Weighted cluster bounds for the Hubbard model with correlated hopping on the Shastry–Sutherland lattice at n = 1

Spin-½ electrons move on an infinite two-dimensional lattice with sites A, B, C and D in each cell. Each cell's bonds, with the far end's cell offset in brackets, are of two types:
  α (sides): A–B, A–C, B–D, C–D, B–A(1,0), D–C(1,0), C–A(0,1), D–B(0,1)
  β (dimers): A–D, B–C(1,−1)
Each site has five bonds.

  H = Σ_bonds [−t T_ij + κ(X_ij + X_ji)] + Σ_sites U d_i,

with T_ij = Σ_σ (c†_iσ c_jσ + h.c.), n_i = n_i↑ + n_i↓, d_i = n_i↑ n_i↓ and X_ij = Σ_σ (c†_iσ c_jσ + h.c.) n_i,−σ. Here t = 1, κ = 0.4 and U = 5. There is n = 1 electron per site, and e is the ground-state energy per site. How well do clusters of 2 to 8 sites bound e from below?

Bounds are rounded outwards (lower ones down, upper ones up). Unless stated otherwise, gaps and percentages come from the printed numbers.

Single bonds. Sharing each site's terms equally among its bonds writes H − μ Σ n_i, with μ = 1, as a sum of two-site operators h.
  α, 8 per cell: h = −T_12 + 0.4(X_12 + X_21) + (d_1 + d_2) − 0.2(n_1 + n_2). Its covalent and even ionic singlets form [[−0.4, −1.2], [−1.2, 0.6]]. With N = 0 to 4 electrons the lowest levels are 0, −1.2, −1.2, 0.2 and 1.2.
  β, 2 per cell: the same h as α.
A cell has ⟨Σ n_i⟩ = 4, so e ≥ [8 × (−1.2) + 2 × (−1.2) + 1 × 4]/4 = −2.0000.

Upper bounds come from trial states. Uncorrelated sites, filled at random so as to minimize just the on-site terms, have energy 0. A Hartree–Fock state (local spins up to 0.45, hardly any net spin) gives e ≤ −0.2633. Separate strips holding 13/15 of the bonds, in matrix-product states of bond dimension 120, give e ≤ −0.2660. A gap is the distance from a lower bound to −0.2660, relative to the energy 0.2660 gained over the uncorrelated sites.

Anderson's clusters. Averaging a ground state over the lattice's symmetries keeps its energy and gives equivalent terms equal means. All sites are equivalent. So if a cluster operator h has the same total coefficient, for each type of term, as one cell of H − μ Σ n_i, then 4e − 4μ = ⟨h⟩, which is at least the lowest level λ of h over all sectors of particle number and Sᶻ. Each bound has its own best μ, and a cluster's means refer to a mixture of the lowest states of h with the right density. The table gives the lower bound on e when each total is shared equally, and when the shares are optimized. Sites are named by position, so B10 is site B of cell (1,0).
row | sites | shape | bonds | largest sector | equal weights | optimized | gap | seconds
(a) | A00 B00 D00 | triangle | 2α 1β | 9 | −0.9010 | −0.8107 | 205% | 0.1
(b) | A00 B00 C00 D00 | two triangles | 4α 1β | 36 | −0.5785 | −0.5763 | 117% | 0.1
(c) | A00 B00 D00 A10 C10 | triangle, 4-ring | 5α 1β | 100 | −0.7338 | −0.6137 | 131% | 0.5
(d) | A00 B00 C00 D00 B01 | two triangles, one dangling site | 5α 1β | 100 | −0.6627 | −0.5307 | 99.5% | 0.4
(e) | A00 B00 C00 D00 B01 C10 | three triangles | 6α 2β | 400 | −0.6008 | −0.4867 | 83% | 0.8
(f) | A00 B00 C00 D00 A01 B01 C10 | three triangles, 4-ring | 8α 2β | 1225 | −0.5991 | −0.4769 | 79% | 7
(g) | B01 C10 A11 B11 C11 D11 B12 | three triangles, one dangling site | 7α 2β | 1225 | −0.6445 | −0.4709 | 77% | 3
(h) | A01 B01 D01 B02 C10 A11 C11 D11 | four triangles, 4-ring | 8α 4β | 4900 | −0.6817 | −0.5212 | 96% | 10
(i) | B01 C10 A11 B11 C11 D11 B12 C21 | four triangles | 8α 3β | 4900 | −0.5822 | −0.4478 | 68% | 6
With equal weights (c), (d), (e), (f), (g), (h) and (i) each lose to some smaller cluster. Optimized, (b) with 4 sites beats every equal-weight row. At equal size, optimized (g) beats (f) and (i) beats (h) despite having fewer bonds.

Number the sites as listed, from 1. Row (a) has bonds α 12 23, β 13. Its optimized weights, at μ = 4.76, round to
  h = −8(T_12 + T_23)/2 − 2 T_13 + 3.2(X_12 + X_32)/2 + 3.2(X_21 + X_23)/2 + 1.6(X_13 + X_31)/2 + 6.36(d_1 + d_3)/2 + 13.64 d_2 − 7.54(n_1 + n_3)/2 − 11.5 n_2.
With 0, 1, 2, … electrons the lowest levels are about 0.00, −14.98, −22.285, −22.283, −22.281, −20.59, −18.08. The proved minimum gives e ≥ [−22.2848 + 4.76 × 4]/4 = −0.8112. A separate certificate, not shown, has less rounded coefficients, and its own minimum over all particle numbers gives −0.8107.

Row (d) has bonds α 12 13 24 34 45, β 14. Its optimized weights, at μ = 4.38, round to
  h = −3.13(T_12 + T_13)/2 − 4.21(T_24 + T_34)/2 − 0.66 T_45 − 2 T_14 + 1.49(X_12 + X_13)/2 + 1.54(X_42 + X_43)/2 + 0.17 X_54 + 1.22(X_21 + X_31)/2 + 1.82(X_24 + X_34)/2 + 0.16 X_45 + 0.8 X_14 + 0.8 X_41 + 3.96 d_1 + 7.32(d_2 + d_3)/2 + 8.64 d_4 + 0.08 d_5 − 4.12 n_1 − 7.15(n_2 + n_3)/2 − 6.2 n_4 − 0.05 n_5.
The levels are about 0.00, −9.69, −16.25, −18.75, −19.638, −19.643, −19.648, −19.25, −19.03, −17.70, −15.04. The proved minimum gives e ≥ [−19.6480 + 4.38 × 4]/4 = −0.5320. A separate certificate with less rounded coefficients gives −0.5307.

Row (e) has bonds α 12 13 24 34 45 46, β 14 56. Its optimized weights, at μ = 4.33, round to
  h = −1.98(T_12 + T_13)/2 − 3.52(T_24 + T_34)/2 − 2.5(T_45 + T_46)/2 − 1.57 T_14 − 0.43 T_56 + 1.11(X_12 + X_13)/2 + 1.41(X_42 + X_43)/2 + 0.68(X_54 + X_64)/2 + 0.79(X_21 + X_31)/2 + 0.96(X_24 + X_34)/2 + 1.45(X_45 + X_46)/2 + 0.43 X_14 + 0.69 X_41 + 0.48(X_56 + X_65)/2 + 2.73 d_1 + 4.89(d_2 + d_3)/2 + 10.77 d_4 + 1.61(d_5 + d_6)/2 − 2.92 n_1 − 4.25(n_2 + n_3)/2 − 8.56 n_4 − 1.59(n_5 + n_6)/2.
The levels are about 0.00, −10.24, −15.18, −16.83, −18.30, −19.265, −19.267, −19.276, −19.18, −19.03, −18.78, −17.23, −14.64. The proved minimum gives e ≥ [−19.2760 + 4.33 × 4]/4 = −0.4890. A separate certificate with less rounded coefficients gives −0.4867.

Row (i) has bonds α 13 23 34 35 46 56 67 68, β 12 36 78. In its certificate, at μ = 4.49, h is the sum over rows of the coefficient times the average of the operators.
operators | equal share | mean at equal shares (uncertified) | optimized coefficient, rounded
T_ij on α bonds, total −8:
  T_13, T_23, T_67, T_68 | 1/2 | 0.74 | −2.29
  T_34, T_35, T_46, T_56 | 1/2 | 0.75 | −5.71
T_ij on β bonds, total −2:
  T_12, T_78 | 2/3 | 0.65 | −0.22
  T_36 | 1/3 | 0.35 | −1.78
d_i, total 20:
  d_1, d_2, d_7, d_8 | 1/2 | 0.10 | 1.05
  d_3, d_6 | 1/4 | 0.09 | 14.09
  d_4, d_5 | 1/4 | 0.10 | 4.86
X_ij on α bonds, total 3.2:
  X_13, X_23, X_76, X_86 | 1/2 | 0.42 | −0.05
  X_34, X_35, X_64, X_65 | 1/2 | 0.32 | 3.25
X_ij on α bonds, total 3.2:
  X_31, X_32, X_67, X_68 | 1/2 | 0.30 | 1.61
  X_43, X_46, X_53, X_56 | 1/2 | 0.39 | 1.59
X_ij on β bonds, total 1.6:
  X_12, X_21, X_78, X_87 | 2/3 | 0.38 | 0.28
  X_36, X_63 | 1/3 | 0.15 | 1.32
n_i, total −17.96:
  n_1, n_2, n_7, n_8 | 1/2 | 1.04 | −0.82
  n_3, n_6 | 1/4 | 0.90 | −12.82
  n_4, n_5 | 1/4 | 1.02 | −4.32
The levels are about 0.00, −9.39, −15.82, −17.61, −18.87, −19.26, −19.61, −19.745, −19.753, −19.753, −19.752, −19.721, −19.64, −18.87, −18.17, −17.08, −15.92. The proved minimum gives e ≥ [−19.7534 + 4.49 × 4]/4 ≥ −0.4484. A separate certificate with less rounded coefficients gives −0.4478. Equal weights let ⟨T_12⟩ exceed ⟨T_36⟩ by 0.30, and the optimum brings both to about 0.44.

Reweighting (i) gains 0.1344, or 43% of its gap at equal weights. By the unrounded bounds of separate runs, reweighting only X_ij gives 17% of that gain, only n_i gives 11%, only T_ij gives 5% and only d_i gives under 1%. Reweighting all but X_ij gives 81%, all but n_i gives 33%, all but T_ij gives 70% and all but d_i gives 20%.

The gap 0.1818 of (i) splits among the terms of H by the difference of their uncertified means:
term | coefficient per site | mean in the bound | in the best trial state | part of the gap
T_ij on α bonds | −2 | 0.644 | 0.392 | 0.504
T_ij on β bonds | −0.5 | 0.437 | 0.136 | 0.151
d_i | 5 | 0.090 | 0.047 | −0.215
X_ij on α bonds | 0.8 | 0.334 | 0.216 | −0.094
X_ij on α bonds | 0.8 | 0.305 | 0.176 | −0.103
X_ij on β bonds | 0.4 | 0.246 | 0.093 | −0.061

Result: −0.4478 ≤ e ≤ −0.2660, a gap of 68%. The lower bound comes from the separate certificate for row (i). The best mean-field energy found, −0.2633, is too high by 0.0027 to 0.1845.